The order of the low levels of BeHeH⁵⁺ (line, R = 1 bohr)

Two electrons move in the continuum around fixed nuclei: Be, He and H lie on a line in that order, with spacing R, where R = 1. In atomic units Ĥ = h₁ + h₂ + 1/r₁₂, with h = −∇²/2 − 4/r_Be − 2/r_He − 1/r_H. Energies omit the nuclear repulsion, 2/1 + 8/1 + 4/2 = 12. The point group is C∞v, of whose rotations about the z axis only multiples of 45° are used to sort the states. Levels are numbered 1¹Σ⁺, 2¹Σ⁺, … in each sector. How much of their order can be proved?

Bounds are rounded outwards (lower ones down, upper ones up). Gaps come from the printed numbers.

The states of h below −1.22 are counted by the eigenvalues above 1 of its Birman–Schwinger kernel. Expanding that in 1950 Sturmians, with a bound on the rest, shows that eigenvalue number 30 is at most 0.966, so there are only 29: 9×σ + 6×π + 3×δ + φ. Gaussian orbitals |i⟩ approximate those, and 3×σ + 2×π more allow for correlation. Bounds on their residuals prove h ≥ Σ eᵢ|i⟩⟨i| − 1.22(1 − P), where P projects on all 36. These are the main ones used below, with their radius about the centre of charge, their mean inverse distance from each kind of centre (which shows where they sit) and their e:

orbital | √⟨r²⟩ | ⟨1/r_Be⟩ | ⟨1/r_He⟩ | ⟨1/r_H⟩ | e
1σ | 0.683 | 3.93 | 1.07 | 0.52 | −10.566
2σ | 0.807 | 1.21 | 2.34 | 0.97 | −6.303
1π | 1.16 | 1.11 | 0.93 | 0.56 | −4.141
3σ | 1.57 | 0.95 | 0.81 | 0.79 | −3.622
4σ | 1.6 | 0.95 | 0.83 | 1.08 | −3.396
5σ | 1.9 | 0.71 | 0.89 | 0.54 | −2.704
2π | 1.7 | 0.72 | 0.76 | 0.67 | −2.677
1δ | 1.9 | 0.61 | 0.60 | 0.46 | −2.298
3π | 2.5 | 0.56 | 0.52 | 0.38 | −2.096

Without repulsion a configuration has its bare energy, the sum of its e. A state with an electron outside P is only known to lie above −10.566 − 1.22 = −11.786, a ceiling on every bound from these orbitals. Bazley's projection restores part of the repulsion: by Cauchy–Schwarz, 1/r₁₂ is at least the operator that is (Q r₁₂ Q)⁻¹ on a set Q of configurations and 0 elsewhere, so that replacement lowers every level. Here Q holds all 1296 products, and the true Ĥ in the same space gives upper bounds (13 s). Each gap is relative to the level's distance below the one-electron ion at −10.564.

level | leading configuration (uncertified) | its bare energy | lower | upper | gap
1¹Σ⁺ | (1σ)² 97% | −10.566 − 10.566 = −21.132 | −19.055 | −18.836 | 2.6%
1³Σ⁺ | 1σ 2σ 99% | −10.566 − 6.303 = −16.869 | −15.947 | −15.923 | 0.45%
2¹Σ⁺ | 1σ 2σ 96% | −10.566 − 6.303 = −16.869 | −15.757 | −15.665 | 1.8%
1³Π | 1σ 1π 97% | −10.566 − 4.141 = −14.707 | −13.787 | −13.761 | 0.81%
1¹Π | 1σ 1π 94% | −10.566 − 4.141 = −14.707 | −13.702 | −13.651 | 1.7%
2³Σ⁺ | 1σ 3σ 83% | −10.566 − 3.622 = −14.188 | −13.460 | −13.436 | 0.84%
3¹Σ⁺ | 1σ 3σ 80% | −10.566 − 3.622 = −14.188 | −13.403 | −13.352 | 1.8%
3³Σ⁺ | 1σ 4σ 85% | −10.566 − 3.396 = −13.962 | −13.253 | −13.230 | 0.86%
4¹Σ⁺ | 1σ 4σ 81% | −10.566 − 3.396 = −13.962 | −13.162 | −13.085 | 3.1%
4³Σ⁺ | 1σ 5σ 94% | −10.566 − 2.704 = −13.270 | −12.635 | −12.609 | 1.3%
5¹Σ⁺ | 1σ 5σ 90% | −10.566 − 2.704 = −13.270 | −12.619 | −12.580 | 1.9%
2³Π | 1σ 2π 95% | −10.566 − 2.677 = −13.243 | −12.608 | −12.583 | 1.2%
2¹Π | 1σ 2π 92% | −10.566 − 2.677 = −13.243 | −12.584 | −12.546 | 1.9%
1³Δ | 1σ 1δ 95% | −10.566 − 2.298 = −12.864 | −12.318 | −12.282 | 2.1%
1¹Δ | 1σ 1δ 95% | −10.566 − 2.298 = −12.864 | −12.317 | −12.279 | 2.2%
3³Π | 1σ 3π 94% | −10.566 − 2.096 = −12.662 | −12.167 | −12.148 | 1.2%
3¹Π | 1σ 3π 90% | −10.566 − 2.096 = −12.662 | −12.150 | −12.121 | 1.9%

The same calculation puts every other level at −12.012 or above, so exactly 5·1 + 4·2 + 4·3 + 4·6 = 49 states lie lower, counting each level's spin and spatial degeneracy. The proved order is 1¹Σ⁺ < 1³Σ⁺ < 2¹Σ⁺ < 1³Π < 1¹Π < 2³Σ⁺ < 3¹Σ⁺ < 3³Σ⁺ < 4¹Σ⁺ < {4³Σ⁺, 5¹Σ⁺, 2³Π, 2¹Π} < {1³Δ, 1¹Δ} < {3³Π, 3¹Π}, with chains of overlapping enclosures in braces. Within braces, 4³Σ⁺ lies below 2³Π and 2¹Π.

Separate Temple–Lehmann bounds with correlated Gaussians narrow 1¹Σ⁺ to [−18.8502863, −18.8502698], 1³Σ⁺ to [−15.9254818, −15.9253900] and 1³Π to [−13.765548, −13.765080].

Where one configuration makes up at least half of both a triplet and a singlet of the same symmetry, the best of these enclosures test Hund's rule. The means are those of the pure configuration in each spin:

configuration | levels | ⟨r₁₂⟩ | ⟨1/r₁₂⟩ | singlet − triplet | lower level
1σ 2σ | 1³Σ⁺, 2¹Σ⁺ | 1.18, 1.08 | 0.966, 1.24 | [0.1683900, 0.2604818] | triplet
1σ 1π | 1³Π, 1¹Π | 1.20, 1.12 | 0.992, 1.17 | [0.063080, 0.114548] | triplet
1σ 3σ | 2³Σ⁺, 3¹Σ⁺ | 1.52, 1.48 | 0.820, 0.963 | [0.033, 0.108] | triplet
1σ 4σ | 3³Σ⁺, 4¹Σ⁺ | 1.67, 1.66 | 0.727, 0.877 | [0.068, 0.168] | triplet
1σ 5σ | 4³Σ⁺, 5¹Σ⁺ | 1.79, 1.78 | 0.682, 0.717 | [−0.010, 0.055] | undecided
1σ 2π | 2³Π, 2¹Π | 1.77, 1.76 | 0.685, 0.730 | [−0.001, 0.062] | undecided
1σ 1δ | 1³Δ, 1¹Δ | 1.90, 1.90 | 0.609, 0.616 | [−0.035, 0.039] | undecided
1σ 3π | 3³Π, 3¹Π | 2.32, 2.31 | 0.537, 0.574 | [−0.002, 0.046] | undecided